Consistent marginals for the spin-1 XYZ chain with a field along x

Each site n ∈ ℤ has a spin Sₙ of length 1 (ħ = 1), and

H = Σₙ [−SˣₙSˣₙ₊₁ − 0.5 SʸₙSʸₙ₊₁ − 2 SᶻₙSᶻₙ₊₁ − Sˣₙ].

Bound the ground-state energy per site, e, by requiring a cluster's density matrix to look translation invariant.

Gaps and percentages come from the printed, rounded numbers, unless stated otherwise.

On S₁S₂S₃, sharing each term equally among its copies gives

K = −(1/2) (Sˣ₁Sˣ₂ + Sˣ₂Sˣ₃) − (1/4) (Sʸ₁Sʸ₂ + Sʸ₂Sʸ₃) − Sᶻ₁Sᶻ₂ − Sᶻ₂Sᶻ₃ − (1/3) (Sˣ₁ + Sˣ₂ + Sˣ₃),

whose translates add up to H. The lowest of the 27 levels of K is −2.3507. So e ≥ −2.3507 (bounds are verified and rounded outwards). Averaged over translations, the true state has the same reduced density matrix (marginal) on S₁S₂ and S₂S₃, and minimizing ⟨K⟩ under that condition raises the bound to −2.3349. To see what matters, each row below requires one more operator to have the same mean on all its copies in the cluster. Each was picked for its gain and simplicity, from up to 13 tried at that step.

operator | copies' means in the previous optimal density matrix | e ≥ | part of the full gain so far
Sˣₙ | 0.684, 0.606, 0.684 | −2.3388 | 75%
(Sᶻₙ)² | 0.805, 0.786, 0.805 | −2.3349 | 100%

The multipliers of these conditions add terms that cancel between translates. Rounded, they give the certificate

K′ = −0.5 Sˣ₁Sˣ₂ − 0.5 Sˣ₂Sˣ₃ − 0.25 Sʸ₁Sʸ₂ − 0.25 Sʸ₂Sʸ₃ − Sᶻ₁Sᶻ₂ − Sᶻ₂Sᶻ₃ − Sˣ₂ + 0.25 (Sᶻ₁)² − 0.5 (Sᶻ₂)² + 0.25 (Sᶻ₃)².

The lowest of the 27 levels of K′ is −2.33583. So e ≥ −2.3359. The last row's −2.3349 uses the multipliers before rounding, in a separate certificate.

On S₁…S₄, equal shares give −2.3246, and equal marginals on S₁S₂S₃ and S₂S₃S₄ give −2.3050.

operator | copies' means in the previous optimal density matrix | e ≥ | part of the full gain so far | lost if only this row is dropped (from unrounded values)
Sˣₙ | 0.68, 0.59, 0.59, 0.68 | −2.3138 | 55% | 76%
SᶻₙSᶻₙ₊₁ | 0.641, 0.607, 0.641 | −2.3076 | 87% | 32%
(Sᶻₙ)² | 0.820, 0.803, 0.803, 0.820 | −2.3051 | 99.5% | 13%

Rounded, the multipliers of these conditions give

K″ = −0.35 Sˣ₁Sˣ₂ − 0.3 Sˣ₂Sˣ₃ − 0.35 Sˣ₃Sˣ₄ − 0.15 Sʸ₁Sʸ₂ − 0.2 Sʸ₂Sʸ₃ − 0.15 Sʸ₃Sʸ₄ − 0.5 Sᶻ₁Sᶻ₂ − Sᶻ₂Sᶻ₃ − 0.5 Sᶻ₃Sᶻ₄ + 0.05 Sˣ₁ − 0.55 Sˣ₂ − 0.55 Sˣ₃ + 0.05 Sˣ₄ + 0.15 (Sᶻ₁)² − 0.15 (Sᶻ₂)² − 0.15 (Sᶻ₃)² + 0.15 (Sᶻ₄)².

The lowest of the 81 levels of K″ is −2.3063. So e ≥ −2.3063. The last row's −2.3051 uses the multipliers before rounding, and the full −2.3050 uses all the conditions, in separate certificates.

Matrix-product states of bond dimension χ give e ≤ −2.279 (χ = 2 to 32). The best product state found has −2.2500, so the correlation energy is about 0.0290. The table's three lower bounds impose no condition, equal means for the terms of H, and equal marginals. The gap from the third to −2.279 is given relative to the correlation energy.

cluster | states | no condition | terms of H | marginals | gap | time
S₁S₂ | 9 | −2.435 | −2.435 | −2.435 | 538% | 0.3 s
S₁S₂S₃ | 27 | −2.3507 | −2.3388 | −2.3349 | 193% | 0.02 s
S₁…S₄ | 81 | −2.3246 | −2.306 | −2.3050 | 90% | 0.08 s

Hence −2.3050 ≤ e ≤ −2.279. The lower bound comes from the marginals on S₁…S₄, by a separate certificate that is not printed. On S₁…S₄, operators outside H close 4% of the gap left at −2.306.

uncertified mean | optimum on 3 spins | on 4 | trial state
SˣₙSˣₙ₊₁ | 0.523 | 0.471 | 0.363
SʸₙSʸₙ₊₁ | −0.150 | −0.116 | −0.075
SᶻₙSᶻₙ₊₁ | 0.623 | 0.638 | 0.702
Sˣₙ | 0.642 | 0.617 | 0.549
(Sᶻₙ)² | 0.796 | 0.808 | 0.845

The optimum has entropy under 0.01 bits on S₁S₂S₃ but 0.90 on S₁S₂, a drop that no translation-invariant state can have. On S₁…S₄ the drop is 0.92 bits.

With coefficient g on O = Sˣₙ, equal marginals within S₁…S₄ and freshly optimized trial states with χ ≤ 16 give:

g | e ≥ | e ≤ | product state | gap | ⟨O⟩ at the optimum | in the trial state
−0.25 | −2.0295 | −2.0279 | −2.0156 | 13% | 0.136 | 0.132
−0.5 | −2.0814 | −2.0775 | −2.0625 | 26% | 0.282 | 0.265
−1 | −2.3050 | −2.279 | −2.2500 | 90% | 0.617 | 0.549
−1.5 | −2.679 | −2.645 | −2.562 | 41% | 0.844 | 0.884
−2 | −3.125 | −3.106 | −3.000 | 18% | 0.927 | 0.948